A moment bootstrap for the Kondo lattice model on the zigzag ladder at n = 1

Spin-½ electrons move on an infinite one-dimensional lattice. Each site i also has a localized spin ½, labelled i′. The bonds are of two types:
  α (first neighbours): j–(j+1), with t = 1
  β (second neighbours): j–(j+2), with t = 0.3
Each site has four bonds.

  H = −Σ_bonds t T_ij + Σ_sites J_K S_i·S_i′,

with T_ij = Σ_σ (c†_iσ c_jσ + h.c.), n_i = n_i↑ + n_i↓ and S_i the spin at i. Here J_K = 2. There is n = 1 electron per site, and e is the ground-state energy per site. Which families of operators raise the lower bound on e most?

Bounds on e are rounded outwards (lower ones down, upper ones up). Gaps and percentages come from the rounded bounds.

For any operators O_a, the matrix ⟨O_a† O_b⟩ is positive semidefinite. The expectation values (moments) of a ground state averaged over the symmetries of H obey this. So the least energy of all symmetric moments that do, and that have the given density, is a lower bound, which a sum of squares certifies. The equation of motion
  [c_2↑, H] = −0.3 [c_0↑ + c_4↑] − [c_1↑ + c_3↑] + (S_2′·σ c_2)↑
suggests which O to try, with σ the Pauli matrices.

Positive density matrices on single bonds, kept throughout, give e ≥ −2.81483. At that optimum the amplitudes g = ⟨c†_i↑ c_j↑⟩ around the unprimed orbital of a site have Σg² = 4 × 0.4439² ≈ 0.788, above Pauli's limit ⟨n↑⟩(1 − ⟨n↑⟩) = 0.500 × 0.500 ≈ 0.250. Operators are taken from windows: those of radius 0 and 1, counted in bonds, around the sites 0 1 2 hold 3 and 7 sites. Taking as O every c_i and c†_i in the largest window gives −2.35804. That optimum has Σg² = 2 × 0.2305² + 2 × 0.1786² ≈ 0.170. The orbital is empty, spin up, spin down or doubly occupied with probabilities 0.074, 0.426, 0.426 and 0.074, for which Cauchy–Schwarz allows 0.426(√0.074 + √0.074)² ≈ 0.126, so no state has these moments. Adding b_iσ = (2n_i,−σ − 1)c_iσ and S_i′ c_i gives −1.94025.

Upper bounds come from trial states. Uncorrelated sites, filled at random so as to minimize just the on-site terms, have energy −1.5. A Fermi sea among frozen local spins (hardly any net spin) gives e ≤ −1.40283. Matrix-product states of bond dimension 16, 40 and 100 give e ≤ −1.87108, −1.87221 and −1.87224. A gap is the distance from a lower bound to −1.87224, relative to the energy −1.5 + 1.87224 = 0.37224 gained over the uncorrelated sites.

Each round now tries every remaining family and keeps the best. One-site operators fill the window of radius 1, and the others that of radius 0, which has 3 bonds. Here a pair i, j is a bond; a triple i, j, k is any three connected sites; ñ_i = n_i − 1. Adjoints and all spin components are included, and an index may be primed. A ground state also has ⟨[H, O]⟩ = 0, which is tried for number-conserving O of low degree whose equation needs no new moments. Each entry is the rise of the rounded lower bound, in percent of the distance 0.06801 from −1.94025 to the upper bound, and 0 stands for anything under 0.05.
family | new moments at first | round 1 | round 2 | round 3 | round 4 | round 5 | round 6
{n_i, n_i², S_i S_i′, S_i, c†_i c_j} | 81 | 13.4 | 0.3 | 0 | 0.1 | 0 | 0
{c_i c_i, c_i c_j} | 14 | 5.1 | 0 | 0 | 0 | 0 | 0
ñ_i c_j | 34 | 13.6 | 2.5 | 1.4 | 1.5 | kept | kept
S_i c_j | 96 | 67.3 | kept | kept | kept | kept | kept
c†_i c_j c_j | 37 | 8.0 | 2.0 | 1.6 | kept | kept | kept
S_i S_j | 26 | 0 | 0 | 0 | 0 | 0 | 0
S_i b_j | 108 | 31.8 | 3.4 | kept | kept | kept | kept
ñ_i b_j | 34 | 9.4 | 0.4 | 0.3 | 0.8 | 0.6 | 0.5
c_i c_j c_k | 3 | 0 | 0 | 0 | 0 | 0 | 0
⟨[H, O]⟩ = 0 | 0 | no equations | 0.4 | 0.5 | 0.4 | 1.0 | kept
Once ñ_i c_j is in, the gain from ⟨[H, O]⟩ = 0 grows from 0.4% to 1.0%. Once c†_i c_j c_j is in, the gain from ñ_i b_j grows from 0.3% to 0.8%. Most of what S_i b_j offered in round 1 is also supplied by S_i c_j. Most of what {n_i, n_i², S_i S_i′, S_i, c†_i c_j} offered in round 1 is also supplied by S_i c_j.

In the ladder each row adds to those above it. The last columns are some uncertified means at one optimum. Sums and limits use their unrounded values.
added | moments | largest matrix | seconds for this solve alone | lower bound | gap | S_i·S_i′ | T_ij on α | T_ij on β | Σg² | its Cauchy–Schwarz limit
bonds only | 69 | 10 | <0.1 | −2.81483 | 253% | −0.253 | 1.776 | 1.776 | 0.788 | 0.242
c_i | 73 | 10 | <0.1 | −2.35804 | 131% | −0.611 | 0.922 | 0.714 | 0.170 | 0.126
{b_i, S_i′ c_i} | 97 | 21 | <0.1 | −1.94025 | 18% | −0.564 | 0.761 | 0.167 | 0.076 | 0.137
S_i c_j | 193 | 33 | <0.1 | −1.89447 | 6.0% | −0.559 | 0.722 | 0.181 | 0.069 | 0.154
S_i b_j | 310 | 45 | 0.3 | −1.89219 | 5.4% | −0.558 | 0.724 | 0.173 | 0.069 | 0.156
c†_i c_j c_j | 354 | 51 | 0.2 | −1.89110 | 5.1% | −0.558 | 0.725 | 0.171 | 0.069 | 0.157
ñ_i c_j | 394 | 57 | 0.4 | −1.89005 | 4.8% | −0.558 | 0.723 | 0.173 | 0.069 | 0.157
⟨[H, O]⟩ = 0 | 394 | 57 | 0.3 | −1.88940 | 4.6% | −0.560 | 0.721 | 0.165 | 0.068 | 0.158
ñ_i b_j | 424 | 63 | 0.4 | −1.88903 | 4.5% | −0.560 | 0.719 | 0.165 | 0.068 | 0.158
all the others at once | 587 | 63 | 0.5 | −1.88899 | 4.5% | −0.560 | 0.719 | 0.165 | 0.068 | 0.158
A spin with four neighbours has Σ_j S_i·S_j ≥ −1.5. In the row 'bonds only', the unprimed orbital of a site holds a spin with probability 0.590, which allows −0.885, yet the sum is −1.332. The later rows respect this to 0.01 on that orbital.

From the bound −1.88903 after round 6, leaving out {b_i, S_i′ c_i} costs 0.19415; c_i costs 0.13578; S_i c_j costs 0.02329; c†_i c_j c_j costs 0.00168; ñ_i c_j costs 0.00133; S_i b_j costs 0.00131; ⟨[H, O]⟩ = 0 costs 0.00064; ñ_i b_j costs 0.00037.

The gap 0.01675 of the best bound splits among the terms of H by the difference of their uncertified means:
term | coefficient per site | mean in the bound | in the best trial state | part of the gap
S_i·S_i′ | 2 | −0.56003 | −0.57064 | −0.0212
T_ij on α bonds | −1 | 0.71943 | 0.69015 | 0.0293
T_ij on β bonds | −0.3 | 0.16497 | 0.13601 | 0.0087

Result: −1.88899 ≤ e ≤ −1.87224, a gap of 4.5%.